A parabolic quantum dot with Rashba coupling in a magnetic field

An electron in the continuum plane has H = ½π² + 4.5r² + 2(σ_xπ_y − σ_yπ_x) + ½σ_z, with π = p + 1.25(−y, x) for a field B = 2.5, Pauli matrices σ and ħ = m = e = 1. Enclose E, the second level with J = L_z + σ_z/2 = −5/2.

Bounds, including intermediate ones, are rounded outwards (lower ones down, upper ones up). Relative gaps and percentages come from the printed numbers.

The Fock–Darwin frequencies are Ω = √(9 + 1.5625) = 3.25 and Ω ± B/2 = 4.5 and 2. With n₊ and n₋ circular quanta, L_z = n₊ − n₋ and the energy is 3.25 + 4.5n₊ + 2n₋ + ½σ_z. The coupling raises n₊ while turning ↑ to ↓, with the squared element (2·4.5)²(n₊ + 1)/3.25 = (324/13)(n₊ + 1), and raises n₋ while turning ↓ to ↑, with (64/13)(n₋ + 1). The sector is a chain with energies aᵢ and bonds bᵢ from i to i + 1:
i | n₊, n₋, spin | aᵢ | bᵢ²
0 | 0, 2, ↓ | 6.75 | 192/13
1 | 0, 3, ↑ | 9.75 | 324/13
2 | 1, 3, ↓ | 13.25 | 256/13
3 | 1, 4, ↑ | 16.25 | 648/13
4 | 2, 4, ↓ | 19.75 | 320/13
5 | 2, 5, ↑ | 22.75 | 972/13
6 | 3, 5, ↓ | 26.25 | 384/13
7 | 3, 6, ↑ | 29.25 | 1296/13
8 | 4, 6, ↓ | 32.75 | 448/13
9 | 4, 7, ↑ | 35.75 | 1620/13
10 | 5, 7, ↓ | 39.25 | 512/13
11 | 5, 8, ↑ | 42.25 | 1944/13

Cutting the chain gives upper bounds. For lower bounds, Cauchy–Schwarz trades each bond b of the tail for shifts −w and −b²/w of its two sites. If the tail then stays above ε, there are at most as many levels below ε as negative pivots dᵢ = aᵢ − ε − bᵢ²/dᵢ₊₁.

Keep 5 sites, with w alternating between 2.3 and 4.7 from b₄ on. Site 5 becomes 22.75 − 4.7 − (320/13)/2.3 ≥ 7.34, and site 6 becomes 26.25 − 2.3 − (972/13)/4.7 ≥ 8.04. Every two sites these rise by 4.4 and 1.2. At ε = 7.34:
  d₄ = 12.41 − 2.3 ≈ 10.11
  d₃ = 8.91 − (648/13)/10.11 ≈ 3.9796
  d₂ = 5.91 − (256/13)/3.9796 ≈ 0.962
  d₁ = 2.41 − (324/13)/0.962 ≈ −23.5
  d₀ = −0.59 + (192/13)/23.5 ≈ 0.038
With one negative pivot, E ≥ 7.34. The plain cut at ε = 7.62 has
  d₄ = 12.13
  d₃ = 8.63 − (648/13)/12.13 ≈ 4.521
  d₂ = 5.63 − (256/13)/4.521 ≈ 1.274
  d₁ = 2.13 − (324/13)/1.274 ≈ −17.43
  d₀ = −0.87 + (192/13)/17.43 ≈ −0.023
With two negative pivots, E ≤ 7.62.

Keep 10 sites, with w alternating between 4.1 and 1.3 from b₉ on. Site 10 becomes 39.25 − 1.3 − (1620/13)/4.1 ≥ 7.556003, and site 11 becomes 42.25 − 4.1 − (512/13)/1.3 ≥ 7.854142. Every two sites these rise by 0.42 and 2.7. At ε = 7.362576:
  d₉ = 28.387424 − 4.1 ≈ 24.287424
  d₈ = 25.387424 − (448/13)/24.287424 ≈ 23.96851937
  d₇ = 21.887424 − (1296/13)/23.96851937 ≈ 17.72812212
  d₆ = 18.887424 − (384/13)/17.72812212 ≈ 17.22123165
  d₅ = 15.387424 − (972/13)/17.22123165 ≈ 11.04573507
  d₄ = 12.387424 − (320/13)/11.04573507 ≈ 10.158927258
  d₃ = 8.887424 − (648/13)/10.158927258 ≈ 3.980788429
  d₂ = 5.887424 − (256/13)/3.980788429 ≈ 0.94058795
  d₁ = 2.387424 − (324/13)/0.94058795 ≈ −24.109914
  d₀ = −0.612576 + (192/13)/24.109914 ≈ 0.0000032
With one negative pivot, E ≥ 7.362576. The plain cut at ε = 7.362600 has
  d₉ = 28.3874
  d₈ = 25.3874 − (448/13)/28.3874 ≈ 24.173426953
  d₇ = 21.8874 − (1296/13)/24.173426953 ≈ 17.763354705
  d₆ = 18.8874 − (384/13)/17.763354705 ≈ 17.224512441
  d₅ = 15.3874 − (972/13)/17.224512441 ≈ 11.046538044
  d₄ = 12.3874 − (320/13)/11.046538044 ≈ 10.159065248
  d₃ = 8.8874 − (648/13)/10.159065248 ≈ 3.980831076
  d₂ = 5.8874 − (256/13)/3.980831076 ≈ 0.94061695
  d₁ = 2.3874 − (324/13)/0.94061695 ≈ −24.1091212
  d₀ = −0.6126 + (192/13)/24.1091212 ≈ −0.00000070
With two negative pivots, E ≤ 7.362600.

In exact arithmetic, with gaps relative to the oscillator energy 3.25:
sites | first w | lower | upper | relative gap | seconds
2 | 5.7 | 5.1 | 12.4 | 2.2 | 0.04
3 | 4.9 | 6.3 | 9.3 | 0.92 | 0.04
4 | 5 | 7.3 | 8.4 | 0.34 | 0.04
5 | 2.3 | 7.34 | 7.62 | 0.086 | 0.04
6 | 4.4 | 7.360 | 7.445 | 0.026 | 0.04
8 | 4.2 | 7.3625 | 7.3648 | 7.1e-4 | 0.04
10 | 4.1 | 7.362576 | 7.362600 | 7.4e-6 | 0.04
12 | 4.1 | 7.36257718 | 7.36257732 | 4.3e-8 | 0.04

The eigenstate's weights on sites 0 to 9 are about 0.3153, 0.0080, 0.2257, 0.2805, 0.1355, 0.0273, 0.0069, 6.5e-4, 1.1e-4 and 6.5e-6 (uncertified). They give ⟨σ_z⟩ ≈ −0.367. Second-order perturbation theory from site 1 gives 9.75 + (192/13)/3 − (324/13)/3.5 ≈ 7.552, which is above the best upper bound by 5.8% of 3.25.

The lowest level at six values of J:
J | without the coupling | lower | upper
3/2 | 8.25 | 2.46382 | 2.46383
1/2 | 3.75 | −0.05651 | −0.05649
−1/2 | 2.75 | 0.40316 | 0.40317
−3/2 | 4.75 | 1.57260 | 1.57261
−5/2 | 6.75 | 2.91932 | 2.91933
−7/2 | 8.75 | 4.36129 | 4.36130
Of these, J = 1/2 is the lowest.